Which types of cubic operator raise the lower bound

Example 1: HOO···H···PH₂ with H1 2.26 Å from O2 and 1.39 Å from P (doublet), in the valence orbitals of 6-31G

The reacting complex HOO···H···PH₂, with H1 2.26 Å from O2 and 1.39 Å from P, in a straight line. Its nuclei are fixed at these points, in Å:
H1 0.044 −0.19 0.583
O2 −0.024 −0.716 −1.614
O3 0.017 0.565 −2.228
H4 −0.012 0.341 −3.167
P 0.085 0.133 1.934
H6 0.037 −1.201 2.311
H7 −1.294 0.26 2.003
We keep 21 electrons in 16 localized ROHF/6-31G valence orbitals of the doublet, freeze 14 core electrons and leave out everything beyond the span of the intrinsic atomic orbitals (built on a minimal ANO-RCC basis). Filled in Hartree–Fock: 1 = σ(H1–P), 2 = s(O2), 3 = p(O2), 4 = σ(O2–O3), 5 = sp(O3), 6 = p(O3), 7 = σ(O3–H4), 8 = sp(P), 9 = σ(P–H6), 10 = σ(P–H7). Half filled: 11 = p′(O2). Empty: 12 = σ*(H1–P), 13 = σ*(O2–O3), 14 = σ*(O3–H4), 15 = σ*(P–H6), 16 = σ*(P–H7).

H is the Hamiltonian in these orbitals, defined by its integrals rounded to doubles, and E₀ is its lowest doublet energy, in this finite basis and not the continuum. Energies are in millihartree, measured from the Hartree–Fock energy, rounded to −492.48590 hartree. Hartree–Fock means the solution that our iterations reach, which need not be the lowest. Bounds are proved, rounding errors included, and other numbers are only computed. The bounds are rounded outwards, and the windows between them come from the printed numbers, as do percentages. A solve can stop short of its optimum, usually by under 0.1 millihartree, so two solves of the same program can differ slightly.

A lower bound L comes from a semidefinite program that writes H − L as a sum of squares, plus terms that vanish at this electron number and spin. The P, Q and G conditions supply the squares O†O in which O is a sum of terms a_p a_q (P), of terms a†_p a†_q (Q), or of terms a†_p a_q and a constant (G). The T2′ condition supplies (C + u)†(C + u) + (C + v)(C + v)†, whose three-body parts cancel. Here C is a sum of cubic terms a†_p a_q a_r, and u and v are sums of single annihilators. We take the state with S_z = S, and use the terms of T2′ that change S_z by ½. The dual program minimizes the energy over one- and two-electron density matrices that give the vanishing terms a zero mean and no allowed square a negative one. No real state need have these relaxed density matrices. A square's mean is a quadratic form in its coefficients, so each condition says that this form's matrix has no negative eigenvalue. To write it, we normal-order the terms with respect to Hartree–Fock, and count distinct products of spin-orbital operators as orthonormal.

An upper bound comes from a trial state, for which we try two or more choices of orbitals and starting point, suggested by a rough solve with T2′, and keep the most promising. Apart from the bound, we compute the state's second-order perturbation correction, from a random sample of its terms if there are too many to sum.

A selected-CI trial state of about 400,000 determinants in localized orbitals gives E₀ ≤ −155.8, and second-order perturbation theory would lower its energy by less than 0.01. P, Q and G give E₀ ≥ −174.8, so the window between the bounds is 19.0 wide.

The whole T2′ matrix has rows for 16³ = 4096 index triples pqr. It gives E₀ ≥ −156.3, a window of 0.5. We now build it up by type, with u and v ranging over all orbitals. We sort the orbitals into classes: n = 2, 3, 5, 6, 8 (filled, on one atom); f = 1, 4, 7, 9, 10 (other filled); h = 11 (half filled); e = 12–16 (empty). A pattern such as e†ne stands for the terms a†_p a_q a_r with p in e, one of q and r in n and the other in e, and ∗ is any orbital. Each round tries adding each of several patterns, and keeps the one that gains most per new triple. We stop after 11 rounds, or sooner if we have 94% of the whole matrix's gain or fewer than three candidates.

Before trying a change, we find the lowest and the fifth-lowest eigenvalue of the enlarged T2′ matrix at the present relaxed density matrices, in thousandths. A negative eigenvalue is a violation, and any above −0.05 is shown as 0.

We consider the patterns with at most one ∗. A round's candidates are those that hold under 45% of all triples and would add something, counting as one any that would add the same triples. If that makes 20 or more, we cut them down to those that would add at least 10% to our triples, or at least 2% of all triples. If there are more than twelve candidates, we make a quick estimate of the lowest eigenvalue with each, and try the seven with the lowest ratio of that to (new triples)^0.6, and four others at random.

Round 1. We try 11 of the 66 candidates.
pattern | new triples | lowest eigenvalue | fifth
n†nn | 125 | 0 | 0
n†fe | 250 | −5.5 | −2.1
n†e∗ | 675 | −8.5 | −4.2
f†nn | 125 | −3.7 | 0
f†hh | 5 | 0 | 0
e†n∗ | 675 | −8.9 | −4.2
e†ff | 125 | −4.3 | 0
e†fe | 250 | −4.9 | −3.8
e†ee | 125 | −2.1 | −1.5
∗†nh | 160 | −4.7 | 0
∗†ee | 400 | −5.8 | −3.8
Gains (here and below, from the unrounded bounds), largest first: ∗†ee 3.1, e†fe 2.2, e†ff 0.91, n†e∗ 0.64, e†n∗ 0.26, e†ee 0.17, n†fe 0.10, ∗†nh 0.09, n†nn 0.00, f†nn 0.00, f†hh 0.00.
We add e†fe, which makes 250 triples and gives E₀ ≥ −172.6, a window of 16.8.

Round 2, with e†fe. We try 11 of the 57 candidates.
pattern | new triples | lowest eigenvalue | fifth
n†n∗ | 675 | −3.9 | −2.2
n†ee | 125 | −3.7 | −2.7
f†fh | 50 | −2.6 | −0.5
f†ee | 125 | −7.9 | −5.0
f†e∗ | 675 | −8.8 | −5.7
h†nf | 50 | −0.4 | −0.1
e†ff | 125 | −3.3 | −0.2
e†fh | 50 | −0.6 | −0.4
e†he | 50 | −1.9 | −1.0
e†h∗ | 155 | −2.0 | −1.3
∗†ee | 400 | −11.3 | −7.2
Gains, largest first: ∗†ee 4.4, f†e∗ 3.1, n†ee 1.4, n†n∗ 1.3, f†ee 1.1, e†ff 0.66, e†h∗ 0.36, e†fh 0.19, e†he 0.15, f†fh 0.07, h†nf 0.01.
We add n†ee, which makes 375 triples and gives E₀ ≥ −171.2, a window of 15.4.

Round 3, with e†fe and n†ee. We try 11 of the 52 candidates.
pattern | new triples | lowest eigenvalue | fifth
n†nf | 250 | −1.7 | −1.0
n†fe | 250 | −7.0 | −1.8
n†he | 50 | −0.3 | −0.1
f†ne | 250 | −0.9 | −0.5
f†fh | 50 | −2.5 | −0.5
f†ee | 125 | −8.3 | −4.8
f†e∗ | 675 | −9.2 | −5.9
e†he | 50 | −2.1 | −1.2
∗†nh | 160 | −3.7 | −0.6
∗†fe | 550 | −7.2 | −2.9
∗†ee | 275 | −10.7 | −5.4
Gains, largest first: f†e∗ 3.7, ∗†ee 3.0, f†ee 1.8, ∗†fe 1.8, n†fe 0.49, n†nf 0.41, e†he 0.24, ∗†nh 0.12, f†fh 0.11, f†ne 0.10, n†he 0.03.
We add f†ee, which makes 500 triples and gives E₀ ≥ −169.4, a window of 13.6.

Round 4, with e†fe, n†ee and f†ee. We try 11 of the 51 candidates.
pattern | new triples | lowest eigenvalue | fifth
n†nf | 250 | −9.1 | −4.9
n†fe | 250 | −6.4 | −1.3
n†f∗ | 675 | −10.4 | −7.0
n†h∗ | 155 | −1.9 | −0.7
n†e∗ | 550 | −6.7 | −2.5
f†fh | 50 | −2.1 | −0.4
h†f∗ | 135 | −8.0 | −2.3
e†fh | 50 | −0.6 | −0.5
e†he | 50 | −2.4 | −1.3
∗†ff | 400 | −2.5 | −2.2
∗†fh | 160 | −8.0 | −2.3
Gains, largest first: n†e∗ 2.5, n†f∗ 1.9, ∗†ff 1.4, n†nf 0.73, n†fe 0.64, ∗†fh 0.59, h†f∗ 0.42, e†he 0.34, n†h∗ 0.26, e†fh 0.25, f†fh 0.15.
We add e†he, which makes 550 triples and gives E₀ ≥ −169.0, a window of 13.2.

Round 5, with e†fe, n†ee, f†ee and e†he. We try 11 of the 39 candidates.
pattern | new triples | lowest eigenvalue | fifth
n†nf | 250 | −9.8 | −4.9
n†n∗ | 675 | −10.5 | −7.6
n†fe | 250 | −6.2 | −1.3
n†f∗ | 675 | −11.0 | −6.8
f†nf | 250 | −2.6 | −1.1
f†n∗ | 675 | −3.5 | −2.3
f†e∗ | 550 | −2.8 | −2.2
h†f∗ | 135 | −7.9 | −1.8
∗†nf | 800 | −10.7 | −6.0
∗†ff | 400 | −2.9 | −2.0
∗†fh | 160 | −8.1 | −1.7
Gains, largest first: n†n∗ 3.0, n†f∗ 2.0, f†e∗ 1.9, ∗†nf 1.8, f†n∗ 1.5, ∗†ff 1.4, n†nf 0.82, n†fe 0.67, ∗†fh 0.56, f†nf 0.49, h†f∗ 0.39.
We add n†n∗, which makes 1225 triples and gives E₀ ≥ −166.0, a window of 10.2.

Round 6, with e†fe, n†ee, f†ee, e†he and n†n∗. We try 11 of the 35 candidates.
pattern | new triples | lowest eigenvalue | fifth
n†h∗ | 105 | −0.9 | −0.6
n†e∗ | 300 | −1.3 | −1.1
f†fe | 250 | −2.1 | −1.1
f†h∗ | 155 | −1.6 | −1.1
h†f∗ | 135 | −2.4 | −0.8
h†e∗ | 135 | −2.6 | −1.3
e†ff | 125 | −2.9 | −1.2
e†h∗ | 105 | −2.5 | −0.4
∗†fh | 160 | −2.6 | −1.1
∗†he | 110 | −2.5 | −0.8
∗†ee | 150 | −2.2 | −1.3
Gains, largest first: h†e∗ 1.8, f†fe 1.6, ∗†ee 1.6, ∗†fh 1.2, f†h∗ 1.0, ∗†he 1.0, n†e∗ 0.91, h†f∗ 0.88, e†ff 0.73, e†h∗ 0.47, n†h∗ 0.37.
We add h†e∗, which makes 1360 triples and gives E₀ ≥ −164.2, a window of 8.4.

Round 7, with e†fe, n†ee, f†ee, e†he, n†n∗ and h†e∗. We try 11 of the 33 candidates.
pattern | new triples | lowest eigenvalue | fifth
f†nn | 125 | −0.7 | −0.4
f†ne | 250 | −1.7 | −0.4
f†n∗ | 675 | −2.0 | −1.6
f†h∗ | 155 | −1.7 | −0.9
f†e∗ | 550 | −2.2 | −1.8
e†ff | 125 | −2.6 | −1.2
e†f∗ | 425 | −3.3 | −1.9
e†h∗ | 105 | −2.4 | −1.1
∗†nh | 110 | −1.3 | −0.3
∗†ff | 400 | −2.8 | −1.6
∗†he | 100 | −1.8 | −0.7
Gains, largest first: f†e∗ 2.9, ∗†ff 2.4, e†f∗ 2.0, f†n∗ 1.6, f†h∗ 0.90, e†ff 0.88, e†h∗ 0.60, ∗†he 0.47, f†ne 0.33, f†nn 0.28, ∗†nh 0.17.
We add e†ff, which makes 1485 triples and gives E₀ ≥ −163.3, a window of 7.5.

Round 8, with e†fe, n†ee, f†ee, e†he, n†n∗, h†e∗ and e†ff. We try 11 of the 32 candidates.
pattern | new triples | lowest eigenvalue | fifth
n†fe | 250 | −2.0 | −1.0
n†e∗ | 300 | −2.1 | −1.1
f†h∗ | 155 | −1.6 | −0.7
e†nn | 125 | −0.5 | −0.4
e†n∗ | 675 | −3.1 | −1.5
e†f∗ | 300 | −1.4 | −0.8
e†h∗ | 105 | −1.9 | −0.8
e†ee | 125 | −1.3 | −0.5
e†e∗ | 375 | −2.2 | −1.9
∗†fe | 500 | −2.2 | −1.8
∗†he | 100 | −1.7 | −0.6
Gains, largest first: ∗†fe 2.4, e†n∗ 2.3, n†e∗ 1.4, e†e∗ 1.4, n†fe 1.2, e†f∗ 1.1, f†h∗ 0.82, e†ee 0.69, e†h∗ 0.64, ∗†he 0.54, e†nn 0.37.
We add e†h∗, which makes 1590 triples and gives E₀ ≥ −162.7, a window of 6.9.

Round 9, with e†fe, n†ee, f†ee, e†he, n†n∗, h†e∗, e†ff and e†h∗. We try 11 of the 29 candidates.
pattern | new triples | lowest eigenvalue | fifth
n†fe | 250 | −2.0 | −1.0
n†e∗ | 300 | −2.1 | −1.0
f†ne | 250 | −1.3 | −0.9
f†h∗ | 155 | −1.4 | −0.4
h†f∗ | 85 | −0.4 | −0.3
e†nf | 250 | −0.9 | −0.5
e†n∗ | 625 | −3.1 | −1.7
e†ee | 125 | −1.2 | −0.4
e†e∗ | 375 | −2.1 | −1.9
∗†nf | 550 | −1.6 | −1.3
∗†he | 100 | −1.6 | −0.4
Gains, largest first: e†n∗ 2.6, n†e∗ 1.4, ∗†nf 1.4, n†fe 1.3, e†e∗ 1.3, f†ne 1.1, e†nf 0.81, e†ee 0.60, f†h∗ 0.54, ∗†he 0.38, h†f∗ 0.30.
We add n†fe, which makes 1840 triples and gives E₀ ≥ −161.4, a window of 5.6.

Round 10, with e†fe, n†ee, f†ee, e†he, n†n∗, h†e∗, e†ff, e†h∗ and n†fe. We try 11 of the 26 candidates.
pattern | new triples | lowest eigenvalue | fifth
n†ff | 125 | −0.4 | −0.2
n†h∗ | 105 | −0.4 | −0.3
f†ff | 125 | −1.0 | −0.8
f†fe | 250 | −1.4 | −0.8
f†h∗ | 155 | −1.3 | −0.4
f†e∗ | 550 | −1.9 | −1.3
h†n∗ | 85 | −0.3 | −0.2
h†f∗ | 85 | −0.4 | −0.3
e†n∗ | 625 | −2.0 | −1.3
e†ee | 125 | −0.8 | −0.5
∗†he | 100 | −1.4 | −0.3
Gains, largest first: f†e∗ 2.1, e†n∗ 2.0, f†fe 1.2, f†ff 0.98, e†ee 0.61, f†h∗ 0.49, ∗†he 0.36, n†h∗ 0.29, h†f∗ 0.26, n†ff 0.21, h†n∗ 0.13.
We add f†ff, which makes 1965 triples and gives E₀ ≥ −160.5, a window of 4.7.

Round 11, with e†fe, n†ee, f†ee, e†he, n†n∗, h†e∗, e†ff, e†h∗, n†fe and f†ff. We try 11 of the 25 candidates.
pattern | new triples | lowest eigenvalue | fifth
n†ff | 125 | −0.3 | −0.1
f†nn | 125 | −0.4 | −0.3
f†n∗ | 675 | −0.9 | −0.6
f†fe | 250 | −0.8 | −0.5
f†h∗ | 155 | −1.1 | −0.3
f†e∗ | 550 | −1.4 | −1.1
e†n∗ | 625 | −1.8 | −1.2
e†ee | 125 | −0.7 | −0.4
e†e∗ | 375 | −1.2 | −1.0
∗†nn | 275 | −0.7 | −0.6
∗†he | 100 | −1.2 | −0.3
Gains, largest first: e†n∗ 2.1, f†e∗ 1.7, f†n∗ 1.3, e†e∗ 0.86, ∗†nn 0.79, f†fe 0.77, e†ee 0.54, f†h∗ 0.47, ∗†he 0.31, f†nn 0.27, n†ff 0.17.
We add e†ee, which makes 2090 triples and gives E₀ ≥ −159.9, a window of 4.1.

So 51% of the triples gain 14.9 of the possible 18.5, or 81%.

Example 2: HOCH₂···H···PH₂ with H1 2.39 Å from C and 1.39 Å from P (doublet), in STO-3G

The definitions and methods carry over from above, with every symbol now referring to this example.

The reacting complex HOCH₂···H···PH₂, with H1 2.39 Å from C and 1.39 Å from P, in a straight line. Its nuclei are fixed at these points, in Å:
H1 −0.043 0.156 0.672
C 0.054 0.633 −1.668
O −0.124 −0.527 −2.443
H4 −0.763 1.304 −1.925
H5 1.005 1.128 −1.892
H6 0.583 −1.15 −2.243
P −0.099 −0.121 2.033
H8 0.109 1.208 2.368
H9 1.257 −0.405 2.087
We keep 21 electrons in 18 localized ROHF/STO-3G orbitals of the doublet, and freeze 14 core electrons. Filled in Hartree–Fock: 1 = σ(H1–P), 2 = σ(C–O), 3 = σ(C–H4), 4 = σ(C–H5), 5 = sp(O), 6 = p(O), 7 = σ(O–H6), 8 = sp(P), 9 = σ(P–H8), 10 = σ(P–H9). Half filled: 11 = sp(C). Empty: 12 = σ*(H1–P), 13 = σ*(C–O), 14 = σ*(C–H4), 15 = σ*(C–H5), 16 = σ*(O–H6), 17 = σ*(P–H8), 18 = σ*(P–H9).

Energies are in millihartree, measured from the Hartree–Fock energy, rounded to −451.54074 hartree.

A selected-CI trial state of about 1 million determinants in localized orbitals gives E₀ ≤ −168.9, and second-order perturbation theory would lower its energy by 0.03. P, Q and G give E₀ ≥ −206.8, so the window between the bounds is 37.9 wide.

The whole T2′ matrix has rows for 18³ = 5832 index triples pqr. It gives E₀ ≥ −169.8, a window of 0.9. We now build it up by type, with u and v ranging over all orbitals. We sort the orbitals into classes: b = 1, 3, 4, 7, 9, 10 (filled bonds to H); B = 12, 14–18 (empty antibonds to H); f = 2, 5, 6, 8 (other filled); h = 11 (half filled); e = 13 (other empty). A pattern such as e†be stands for the terms a†_p a_q a_r with p in e, one of q and r in b and the other in e, and ∗ is any orbital.

We consider the patterns with at most one ∗.

Round 1. We try 11 of the 115 candidates.
pattern | new triples | lowest eigenvalue | fifth
b†be | 72 | −1.7 | 0
b†Bf | 288 | 0 | 0
b†h∗ | 210 | −3.3 | −1.8
b†e∗ | 210 | −3.3 | −0.8
B†bb | 216 | −4.4 | 0
B†BB | 216 | −3.5 | −2.0
f†BB | 144 | 0 | 0
h†e∗ | 35 | 0 | 0
e†bB | 72 | −1.5 | −0.2
e†B∗ | 180 | −3.4 | −1.1
∗†he | 36 | −0.2 | 0
Gains (here and below, from the unrounded bounds), largest first: B†bb 0.73, B†BB 0.16, b†e∗ 0.13, b†h∗ 0.11, e†B∗ 0.11, b†be 0.02, e†bB 0.02, b†Bf 0.00, f†BB 0.00, h†e∗ 0.00, ∗†he 0.00.
We add B†bb, which makes 216 triples and gives E₀ ≥ −206.1, a window of 37.2.

Round 2, with B†bb. We try 11 of the 83 candidates.
pattern | new triples | lowest eigenvalue | fifth
B†bf | 288 | −2.4 | −1.3
B†BB | 216 | −6.3 | −4.9
B†h∗ | 210 | −4.6 | −2.2
h†B∗ | 180 | −5.0 | −3.2
h†h∗ | 35 | −4.3 | −1.3
h†e∗ | 35 | −0.3 | 0
e†bf | 48 | −0.3 | 0
e†h∗ | 35 | −2.7 | 0
e†e∗ | 35 | −2.5 | 0
∗†bh | 216 | −4.9 | −2.6
∗†BB | 648 | −7.1 | −5.3
Gains, largest first: ∗†BB 3.3, B†BB 0.95, ∗†bh 0.94, h†B∗ 0.85, B†h∗ 0.48, B†bf 0.46, h†h∗ 0.42, e†e∗ 0.19, e†h∗ 0.17, h†e∗ 0.00, e†bf 0.00.
We add h†h∗, which makes 251 triples and gives E₀ ≥ −205.7, a window of 36.8.

Round 3, with B†bb and h†h∗. We try 11 of the 82 candidates.
pattern | new triples | lowest eigenvalue | fifth
b†Bf | 288 | −3.4 | −1.7
b†f∗ | 768 | −4.2 | −2.9
B†BB | 216 | −7.4 | −5.7
B†ff | 96 | −3.6 | −0.7
B†fh | 48 | −1.2 | −0.4
f†Bf | 192 | −5.7 | −3.5
f†Be | 48 | 0 | 0
f†fe | 32 | −1.9 | −0.4
h†bb | 36 | −2.1 | −0.4
h†bf | 48 | −2.1 | −0.4
e†e∗ | 35 | −2.1 | −0.8
Gains, largest first: f†Bf 1.2, B†BB 1.1, b†f∗ 0.94, b†Bf 0.53, B†ff 0.48, f†fe 0.27, e†e∗ 0.26, h†bf 0.20, h†bb 0.16, B†fh 0.11, f†Be 0.00.
We add f†fe, which makes 283 triples and gives E₀ ≥ −205.4, a window of 36.5.

Round 4, with B†bb, h†h∗ and f†fe. We try 11 of the 81 candidates.
pattern | new triples | lowest eigenvalue | fifth
B†BB | 216 | −7.9 | −6.0
B†Bf | 288 | −3.1 | −1.5
B†ff | 96 | −3.9 | −0.8
f†Bf | 192 | −5.8 | −3.6
f†B∗ | 720 | −7.2 | −5.2
h†bb | 36 | −2.8 | −0.6
h†bf | 48 | −2.3 | −0.5
h†b∗ | 168 | −5.0 | −2.8
e†bb | 36 | −1.9 | −0.5
e†b∗ | 180 | −3.7 | −2.2
e†e∗ | 35 | −2.1 | −1.1
Gains, largest first: f†B∗ 4.2, h†b∗ 1.5, B†BB 1.3, f†Bf 1.3, e†b∗ 1.2, B†ff 0.56, e†e∗ 0.37, h†bb 0.33, h†bf 0.33, e†bb 0.23, B†Bf 0.17.
We add e†e∗, which makes 318 triples and gives E₀ ≥ −205.0, a window of 36.1.

Round 5, with B†bb, h†h∗, f†fe and e†e∗. We try 11 of the 80 candidates.
pattern | new triples | lowest eigenvalue | fifth
b†bB | 432 | −9.3 | −7.0
b†B∗ | 1080 | −10.6 | −8.5
b†h∗ | 210 | −2.9 | −2.4
B†BB | 216 | −9.2 | −6.5
B†ff | 96 | −3.7 | −1.0
B†h∗ | 210 | −5.1 | −3.9
f†be | 48 | −2.4 | −0.8
f†Bf | 192 | −5.7 | −3.7
h†bb | 36 | −2.7 | −0.5
e†bb | 36 | −2.0 | −0.3
∗†bB | 1296 | −10.6 | −8.6
Gains, largest first: b†B∗ 7.9, ∗†bB 7.4, b†bB 2.6, B†h∗ 1.7, B†BB 1.4, f†Bf 1.2, b†h∗ 0.89, B†ff 0.61, f†be 0.60, h†bb 0.42, e†bb 0.30.
We add f†be, which makes 366 triples and gives E₀ ≥ −204.4, a window of 35.5.

Round 6, with B†bb, h†h∗, f†fe, e†e∗ and f†be. We try 11 of the 71 candidates.
pattern | new triples | lowest eigenvalue | fifth
b†bB | 432 | −10.0 | −7.6
b†bf | 288 | −1.4 | −1.0
b†Bf | 288 | −3.3 | −2.0
B†bh | 72 | −2.8 | −1.0
B†BB | 216 | −9.4 | −7.1
B†ff | 96 | −3.6 | −1.2
f†Bf | 192 | −5.8 | −3.8
f†Bh | 48 | −1.3 | −0.2
f†Be | 48 | −0.2 | 0
f†e∗ | 60 | −2.6 | −0.8
h†bf | 48 | −2.2 | −0.5
Gains, largest first: b†bB 3.1, B†BB 1.9, f†Bf 1.6, b†Bf 1.2, B†bh 1.0, B†ff 0.81, h†bf 0.36, f†e∗ 0.24, f†Bh 0.21, b†bf 0.16, f†Be 0.02.
We add B†bh, which makes 438 triples and gives E₀ ≥ −203.4, a window of 34.5.

Round 7, with B†bb, h†h∗, f†fe, e†e∗, f†be and B†bh. We try 11 of the 70 candidates.
pattern | new triples | lowest eigenvalue | fifth
b†bB | 432 | −10.5 | −8.0
b†fe | 48 | −2.3 | −1.1
B†b∗ | 792 | −5.8 | −4.4
B†BB | 216 | −10.1 | −7.7
B†Bh | 72 | −3.1 | −1.1
B†B∗ | 1080 | −12.2 | −9.4
B†ff | 96 | −3.7 | −1.5
B†fh | 48 | −2.6 | −0.7
f†Bf | 192 | −6.1 | −4.1
f†f∗ | 480 | −6.9 | −4.3
∗†Bf | 864 | −7.8 | −6.0
Gains, largest first: B†B∗ 6.1, ∗†Bf 5.1, B†b∗ 5.0, b†bB 3.3, f†f∗ 3.3, B†BB 2.2, f†Bf 2.1, B†ff 0.97, B†fh 0.67, b†fe 0.32, B†Bh 0.26.
We add B†fh, which makes 486 triples and gives E₀ ≥ −202.7, a window of 33.8.

Round 8, with B†bb, h†h∗, f†fe, e†e∗, f†be, B†bh and B†fh. We try 11 of the 59 candidates.
pattern | new triples | lowest eigenvalue | fifth
b†bB | 432 | −10.6 | −8.3
B†b∗ | 792 | −5.9 | −4.7
B†BB | 216 | −10.6 | −7.9
B†Bh | 72 | −3.0 | −1.2
B†ff | 96 | −3.7 | −1.5
B†h∗ | 90 | −3.4 | −1.5
f†BB | 144 | −0.9 | −0.1
f†Bf | 192 | −6.1 | −4.2
h†B∗ | 168 | −2.9 | −2.3
∗†BB | 648 | −11.1 | −8.2
∗†fh | 88 | −3.7 | −1.3
Gains, largest first: ∗†BB 6.2, B†b∗ 5.4, b†bB 3.5, B†BB 2.2, f†Bf 2.0, h†B∗ 1.2, B†ff 1.1, ∗†fh 0.71, B†h∗ 0.36, B†Bh 0.24, f†BB 0.03.
We add B†ff, which makes 582 triples and gives E₀ ≥ −201.7, a window of 32.8.

Round 9, with B†bb, h†h∗, f†fe, e†e∗, f†be, B†bh, B†fh and B†ff. We try 11 of the 58 candidates.
pattern | new triples | lowest eigenvalue | fifth
b†bB | 432 | −11.5 | −9.0
b†Bf | 288 | −2.8 | −2.2
B†BB | 216 | −13.4 | −10.3
B†B∗ | 1080 | −15.0 | −12.1
f†bb | 144 | −1.2 | −0.7
f†Bf | 192 | −5.4 | −3.9
f†f∗ | 480 | −6.3 | −4.2
f†h∗ | 140 | −3.3 | −1.7
∗†BB | 648 | −13.8 | −10.6
∗†fh | 88 | −3.0 | −1.2
∗†fe | 104 | −3.5 | −1.9
Gains, largest first: B†B∗ 6.0, ∗†BB 5.9, b†bB 4.8, f†f∗ 3.3, B†BB 2.4, b†Bf 2.1, f†Bf 1.9, f†h∗ 1.2, ∗†fh 0.83, ∗†fe 0.73, f†bb 0.31.
We add b†bB, which makes 1014 triples and gives E₀ ≥ −196.8, a window of 27.9.

Round 10, with B†bb, h†h∗, f†fe, e†e∗, f†be, B†bh, B†fh, B†ff and b†bB. We try 11 of the 43 candidates.
pattern | new triples | lowest eigenvalue | fifth
b†e∗ | 210 | −4.2 | −2.5
B†bf | 288 | −5.2 | −3.4
B†BB | 216 | −4.3 | −2.9
B†f∗ | 624 | −6.2 | −4.2
f†bf | 192 | −1.3 | −0.6
f†Bf | 192 | −4.2 | −1.6
h†b∗ | 168 | −4.8 | −2.6
e†b∗ | 168 | −4.4 | −1.7
e†B∗ | 168 | −1.6 | −1.2
∗†bh | 132 | −3.2 | −1.8
∗†Bh | 204 | −2.3 | −1.8
Gains, largest first: B†f∗ 6.3, B†bf 5.4, h†b∗ 2.3, e†b∗ 2.1, b†e∗ 1.7, ∗†bh 1.7, B†BB 1.5, f†Bf 1.5, ∗†Bh 1.2, e†B∗ 0.78, f†bf 0.44.
We add B†bf, which makes 1302 triples and gives E₀ ≥ −191.5, a window of 22.6.

Round 11, with B†bb, h†h∗, f†fe, e†e∗, f†be, B†bh, B†fh, B†ff, b†bB and B†bf. We try 11 of the 41 candidates.
pattern | new triples | lowest eigenvalue | fifth
b†bb | 216 | −1.1 | −0.6
B†BB | 216 | −4.0 | −2.7
f†bb | 144 | −0.8 | −0.4
f†Bf | 192 | −2.9 | −1.4
f†h∗ | 140 | −3.3 | −1.7
h†b∗ | 168 | −4.0 | −2.2
h†f∗ | 120 | −2.7 | −1.3
e†b∗ | 168 | −3.3 | −1.5
e†f∗ | 120 | −5.0 | −1.0
∗†be | 156 | −1.5 | −1.2
∗†ff | 192 | −4.3 | −1.2
Gains, largest first: h†b∗ 2.5, e†b∗ 2.1, ∗†ff 2.1, e†f∗ 2.0, f†h∗ 1.7, h†f∗ 1.5, f†Bf 1.1, B†BB 0.97, ∗†be 0.80, f†bb 0.37, b†bb 0.35.
We add e†f∗, which makes 1422 triples and gives E₀ ≥ −189.5, a window of 20.6.

So 24% of the triples gain 17.3 of the possible 37.0, or 47%.

Example 3: H₃C···Cl···OOH with Cl 2.98 Å from C and 1.78 Å from O6 (doublet), in the valence orbitals of 6-31G

The definitions and methods carry over from above, with every symbol now referring to this example.

The reacting complex H₃C···Cl···OOH, with Cl 2.98 Å from C and 1.78 Å from O6, in a straight line. Its nuclei are fixed at these points, in Å:
Cl 0.266 0.183 0
C −0.192 3.127 0
H3 0.761 3.64 0
H4 −0.751 3.405 0.884
H5 −0.751 3.405 −0.884
O6 0.539 −1.576 0
O7 −0.788 −2.084 0
H8 −0.639 −3.038 0
We keep 27 electrons in 20 localized ROHF/6-31G valence orbitals of the doublet, freeze 16 core electrons and leave out everything beyond the span of the intrinsic atomic orbitals (built on a minimal ANO-RCC basis). Filled in Hartree–Fock: 1 = s(Cl), 2 = p(Cl), 3 = pz(Cl), 4 = σ(Cl–O6), 5 = σ(C–H3), 6 = σ(C–H4), 7 = σ(C–H5), 8 = s(O6), 9 = pz(O6), 10 = σ(O6–O7), 11 = sp(O7), 12 = pz(O7), 13 = σ(O7–H8). Half filled: 14 = sp(C). Empty: 15 = σ*(Cl–O6), 16 = σ*(C–H3), 17 = σ*(C–H4), 18 = σ*(C–H5), 19 = σ*(O6–O7), 20 = σ*(O7–H8).

Energies are in millihartree, measured from the Hartree–Fock energy, rounded to −649.04623 hartree.

A selected-CI trial state of about 2 million determinants in natural orbitals gives E₀ ≤ −182.3, and second-order perturbation theory would lower its energy by less than 0.01. P, Q and G give E₀ ≥ −211.9, so the window between the bounds is 29.6 wide.

The whole T2′ matrix has rows for 20³ = 8000 index triples pqr. It gives E₀ ≥ −183.3, a window of 1.0. We now build it up by type, with u and v ranging over all orbitals. We sort the orbitals into classes: f = 1–13 (filled); h = 14 (half filled); e = 15–20 (empty). A pattern such as e†fe stands for the terms a†_p a_q a_r with p in e, one of q and r in f and the other in e. Each round tries adding each of several patterns, and keeps the one that gains most.

We consider the patterns with a class for every index. If there are more than twelve candidates, we make a quick estimate of the lowest eigenvalue with each, and try the seven with the lowest estimates, and four others at random.

Round 1. We try 11 of the 18 candidates.
pattern | new triples | lowest eigenvalue | fifth
f†ff | 2197 | −3.2 | −2.2
f†fe | 2028 | −9.0 | −5.5
f†he | 156 | −2.2 | 0
f†ee | 468 | −5.5 | −2.9
h†ff | 169 | 0 | 0
h†fh | 26 | 0 | 0
e†ff | 1014 | −7.4 | −2.7
e†fh | 156 | 0 | 0
e†fe | 936 | −8.2 | −4.7
e†hh | 6 | 0 | 0
e†ee | 216 | −2.6 | −1.9
Gains (here and below, from the unrounded bounds), largest first: f†fe 4.7, e†fe 3.7, f†ee 2.3, e†ff 1.9, f†ff 0.53, e†ee 0.01, f†he 0.00, h†ff 0.00, h†fh 0.00, e†fh 0.00, e†hh 0.00.
We add f†fe, which makes 2028 triples and gives E₀ ≥ −207.3, a window of 25.0.

Round 2, with f†fe. We try 11 of the 17 candidates.
pattern | new triples | lowest eigenvalue | fifth
f†he | 156 | −1.9 | −0.9
f†ee | 468 | −5.3 | −3.6
h†ff | 169 | −6.6 | −4.3
h†fh | 26 | −0.8 | −0.5
h†fe | 156 | −3.4 | −2.5
h†hh | 1 | −2.6 | 0
e†ff | 1014 | −7.9 | −6.6
e†fh | 156 | −4.8 | −4.1
e†fe | 936 | −4.0 | −3.1
e†he | 72 | −2.8 | −1.2
e†ee | 216 | −5.7 | −3.2
Gains, largest first: e†ff 7.0, f†ee 3.4, e†fe 3.0, e†fh 2.6, e†ee 2.2, h†ff 1.4, h†fe 1.0, f†he 0.66, e†he 0.62, h†fh 0.31, h†hh 0.14.
We add e†ff, which makes 3042 triples and gives E₀ ≥ −200.3, a window of 18.0.

Round 3, with f†fe and e†ff. We try 11 of the 16 candidates.
pattern | new triples | lowest eigenvalue | fifth
f†ff | 2197 | −2.5 | −1.8
f†fh | 338 | −3.6 | −2.3
f†hh | 13 | −0.8 | −0.2
h†ff | 169 | −4.3 | −2.6
h†fh | 26 | −0.8 | −0.6
h†fe | 156 | −4.5 | −2.5
h†hh | 1 | −3.6 | 0
h†ee | 36 | −0.6 | −0.2
e†fe | 936 | −3.7 | −3.1
e†he | 72 | −4.4 | −2.2
e†ee | 216 | −6.1 | −4.0
Gains, largest first: e†ee 2.5, e†fe 2.4, f†ff 2.2, h†ff 1.8, f†fh 1.5, h†fe 1.2, e†he 1.1, h†fh 0.67, h†ee 0.19, h†hh 0.17, f†hh 0.05.
We add e†ee, which makes 3258 triples and gives E₀ ≥ −197.7, a window of 15.4.

Round 4, with f†fe, e†ff and e†ee. We try 11 of the 15 candidates.
pattern | new triples | lowest eigenvalue | fifth
f†ff | 2197 | −2.2 | −1.6
f†fh | 338 | −3.5 | −2.2
f†ee | 468 | −3.9 | −2.3
h†ff | 169 | −4.7 | −2.4
h†fe | 156 | −3.1 | −2.7
h†hh | 1 | −4.7 | 0
h†he | 12 | −0.1 | 0
h†ee | 36 | −1.1 | −0.3
e†fh | 156 | −3.8 | −3.1
e†fe | 936 | −6.3 | −3.5
e†he | 72 | −3.2 | −2.1
Gains, largest first: f†ee 3.5, e†fh 2.9, f†ff 2.3, h†ff 2.2, e†fe 2.2, f†fh 1.7, e†he 1.7, h†fe 1.4, h†hh 0.33, h†ee 0.25, h†he 0.02.
We add f†ee, which makes 3726 triples and gives E₀ ≥ −194.2, a window of 11.9.

Round 5, with f†fe, e†ff, e†ee and f†ee. We try 11 of the 14 candidates.
pattern | new triples | lowest eigenvalue | fifth
f†fh | 338 | −3.2 | −2.0
f†hh | 13 | −0.4 | −0.1
f†he | 156 | −3.4 | −1.3
h†ff | 169 | −4.6 | −2.4
h†fh | 26 | −0.9 | −0.6
h†fe | 156 | −2.9 | −2.5
h†hh | 1 | −4.7 | 0
h†ee | 36 | −1.2 | −0.5
e†fh | 156 | −3.6 | −2.7
e†fe | 936 | −3.2 | −1.2
e†hh | 6 | −0.6 | 0
Gains, largest first: e†fh 3.2, f†he 2.5, h†ff 2.3, f†fh 1.8, h†fe 1.6, e†fe 1.5, h†fh 0.77, h†ee 0.70, h†hh 0.47, f†hh 0.08, e†hh 0.04.
We add e†fh, which makes 3882 triples and gives E₀ ≥ −191.0, a window of 8.7.

Round 6, with f†fe, e†ff, e†ee, f†ee and e†fh. We try 11 of the 13 candidates.
pattern | new triples | lowest eigenvalue | fifth
f†fh | 338 | −3.5 | −1.8
f†hh | 13 | −0.8 | −0.6
f†he | 156 | −2.7 | −0.9
h†ff | 169 | −3.7 | −1.7
h†fh | 26 | −1.1 | −0.6
h†fe | 156 | −2.0 | −1.6
h†hh | 1 | −2.4 | 0
h†he | 12 | −1.0 | 0
h†ee | 36 | −0.6 | −0.3
e†fe | 936 | −2.0 | −1.6
e†he | 72 | −2.5 | −1.5
Gains, largest first: f†he 1.9, h†ff 1.9, e†fe 1.7, e†he 1.6, f†fh 1.4, h†fe 1.0, h†fh 0.94, h†ee 0.46, h†hh 0.21, h†he 0.12, f†hh 0.07.
We add f†he, which makes 4038 triples and gives E₀ ≥ −189.1, a window of 6.8.

Round 7, with f†fe, e†ff, e†ee, f†ee, e†fh and f†he.
pattern | new triples | lowest eigenvalue | fifth
f†ff | 2197 | −1.2 | −0.8
f†fh | 338 | −3.3 | −1.5
f†hh | 13 | −1.0 | −0.3
h†ff | 169 | −1.6 | −0.7
h†fh | 26 | −1.0 | −0.4
h†fe | 156 | −1.4 | −0.9
h†hh | 1 | −1.6 | 0
h†he | 12 | −1.4 | −0.1
h†ee | 36 | −1.0 | −0.3
e†fe | 936 | −1.7 | −1.3
e†hh | 6 | −0.8 | −0.1
e†he | 72 | −2.1 | −1.0
Gains, largest first: e†fe 1.8, f†ff 1.2, e†he 1.1, f†fh 1.0, h†ff 1.0, h†fe 0.82, h†fh 0.79, h†ee 0.69, h†he 0.45, h†hh 0.21, f†hh 0.12, e†hh 0.06.
We add e†fe, which makes 4974 triples and gives E₀ ≥ −187.3, a window of 5.0.

Round 8, with f†fe, e†ff, e†ee, f†ee, e†fh, f†he and e†fe.
pattern | new triples | lowest eigenvalue | fifth
f†ff | 2197 | −1.0 | −0.7
f†fh | 338 | −2.9 | −1.2
f†hh | 13 | −0.7 | −0.2
h†ff | 169 | −0.6 | −0.3
h†fh | 26 | −0.5 | −0.3
h†fe | 156 | −1.3 | −1.0
h†hh | 1 | −1.3 | 0
h†he | 12 | −0.9 | −0.2
h†ee | 36 | −0.6 | −0.2
e†hh | 6 | −0.5 | −0.1
e†he | 72 | −1.8 | −0.7
Gains, largest first: f†ff 1.5, f†fh 0.86, e†he 0.86, h†fe 0.85, h†ee 0.68, h†ff 0.63, h†fh 0.54, h†he 0.29, h†hh 0.22, f†hh 0.11, e†hh 0.05.
We add f†ff, which makes 7171 triples and gives E₀ ≥ −185.8, a window of 3.5.

Round 9, with f†fe, e†ff, e†ee, f†ee, e†fh, f†he, e†fe and f†ff.
pattern | new triples | lowest eigenvalue | fifth
f†fh | 338 | −2.1 | −0.7
f†hh | 13 | −0.5 | −0.1
h†ff | 169 | −0.3 | −0.2
h†fh | 26 | −0.3 | −0.1
h†fe | 156 | −1.0 | −0.7
h†hh | 1 | −1.3 | 0
h†he | 12 | −0.6 | −0.1
h†ee | 36 | −0.4 | −0.1
e†hh | 6 | −0.6 | 0
e†he | 72 | −1.4 | −0.6
Gains, largest first: h†fe 0.75, f†fh 0.68, e†he 0.60, h†ff 0.53, h†ee 0.51, h†fh 0.27, h†hh 0.23, h†he 0.16, f†hh 0.06, e†hh 0.04.
We add h†fe, which makes 7327 triples and gives E₀ ≥ −185.1, a window of 2.8.

Round 10, with f†fe, e†ff, e†ee, f†ee, e†fh, f†he, e†fe, f†ff and h†fe.
pattern | new triples | lowest eigenvalue | fifth
f†fh | 338 | −1.0 | −0.2
f†hh | 13 | −0.3 | −0.1
h†ff | 169 | −0.4 | −0.2
h†fh | 26 | −0.3 | −0.1
h†hh | 1 | −0.7 | 0
h†he | 12 | −0.4 | −0.1
h†ee | 36 | −0.4 | −0.2
e†hh | 6 | −0.4 | 0
e†he | 72 | −0.9 | −0.2
Gains, largest first: h†ff 0.48, f†fh 0.40, h†ee 0.39, e†he 0.32, h†fh 0.26, h†he 0.12, h†hh 0.10, f†hh 0.04, e†hh 0.03.
We add h†ff, which makes 7496 triples and gives E₀ ≥ −184.6, a window of 2.3.

So 94% of the triples gain 27.3 of the possible 28.6, or 95%.